Bosons with frustrated hopping on the Union Jack lattice at filling 1/4

Each site of the infinite Union Jack lattice (a square lattice of A sites, with a B site in every square joined to its corners) holds any number of bosons, n = b†b. An A site (1/2 of all) has 4 square bonds and 4 diagonal bonds, and a B site has 4 diagonal bonds.
H = Σ_square K_ij + 3 Σ_diagonal K_ij + Σ u_i, with K_ij = b_i†b_j + h.c. and u = 10n(n − 1).
Bound e, the lowest energy per site at mean density ⟨n⟩ = 1/4.

Bounds and percentage ranges are rounded outwards (lower ends down, upper ends up). Gaps and other percentages come from the printed numbers.

Anderson's bound writes H as a sum of overlapping cluster Hamiltonians h, each at least its lowest level. A chemical potential handles the density: replacing u by v = u + 13.86n shifts e by 3.465. Each h conserves N = Σ n, so small N can be diagonalized (levels at or near the minimum are rounded down, to certified floors). For the tail of large N, h is bounded by a sum of one-site floors, since ±K_ij ≤ n_i + n_j.
A square bond has h = K₁₂ + (1/16)(v₁ + v₂). On |0, 2⟩, |1, 1⟩, |2, 0⟩ it is [2.9825, √2, 0; √2, 1.7325, √2; 0, √2, 2.9825]. For N = 0…2 the lowest levels are 0, −0.1338, 0.262. For whole n the floor is 0.625n² − 0.75875n ≥ n − 1.13375 on each end, so h ≥ N − 2.2675, which is at least 0.7325 from N = 3 on.
A diagonal bond, from A to B, has h = 3K₁₂ + (3/16)v₁ + ¼v₂. On |0, 2⟩, |1, 1⟩, |2, 0⟩ it is [11.93, 3√2, 0; 3√2, 6.06375, 3√2; 0, 3√2, 8.9475]. For N = 0…2 the lowest levels are 0, 0.0007, 1.779. For whole n the floor is 1.875n² − 2.27625n ≥ 0.6n − 1.00125 on A and 2.5n² − 2.035n ≥ 0.6n − 0.135 on B, so h ≥ 0.6N − 1.13625, which is at least 0.0637 from N = 2 on.
So e ≥ −3.465 − 0.1338 + 2 × 0 ≥ −3.599.

Trial states bound e from above. The best Gutzwiller product of one-site states that was found has probabilities P(0), P(1), … ≈ 0.790, 0.204, 0.006, <0.001, … with |⟨b⟩| = 0.45 on A, and 0.728, 0.261, 0.011, <0.001, … with |⟨b⟩| = 0.51 on B; its phases are optimized over a 2-site cell. From its unrounded amplitudes, on-site energy 0.177 and hopping −2.38 give e ≤ −2.203. Products of clusters of 2 sites, holding 1/4 of the diagonal bonds, give −2.215. Those of 3 sites, holding 1/6 of the square bonds and 1/3 of the diagonal bonds, give −2.219. Those of 4 sites, holding 1/4 of the square bonds and 1/2 of the diagonal bonds, give −2.228.

In the table, a cluster's bonds first have equal weights within a class, each with its share of its ends. Then each u, n and bond gets its own weight. The chemical potential is optimized for every entry. Sectors up to the listed N are certified one by one. Gaps from the reweighted bounds to −2.228 are relative to T = 2.38, the size of the hopping energy in the cluster product.
clusters | sites | N ≤ | states in the largest sector | e ≥ (equal) | e ≥ (reweighted) | gap | seconds
bonds | 2, 2 | 24 | 25 | −3.599 | −3.542 | 55% | 0.3
pairs of adjacent bonds of one class | 3, 3, 3 | 5 | 21 | −3.555 | −3.542 | 55% | 0.1
triangles | 3 | 5 | 21 | −2.542 | −2.542 | 13% | 0.05
two triangles on one bond | 4, 4 | 6 | 84 | −2.652 | −2.542 | 13% | 0.2

At the optimum the 3-site cluster has N = 0 and 1 with weights 0.29 and 0.71. Thus −2.542 ≤ e ≤ −2.228, and the Gutzwiller bound is too high by 1.0% to 15% of T.

With the hopping scaled by s, using reweighted triangles:
s | e ≥ | Gutzwiller e ≤ | its largest |⟨b⟩|
1/4 | −0.636 | −0.500 | 0.48
1/2 | −1.271 | −1.043 | 0.50
3/4 | −1.907 | −1.614 | 0.51
5/4 | −3.177 | −2.803 | 0.52
3/2 | −3.813 | −3.411 | 0.52
2 | −5.083 | −4.640 | 0.53
As e is concave in s, the true hopping energy at s = 1 is at least (−5.083 + 2.228)/1 = −2.855 and at most (−2.228 + 0.636)/0.75 < −2.122.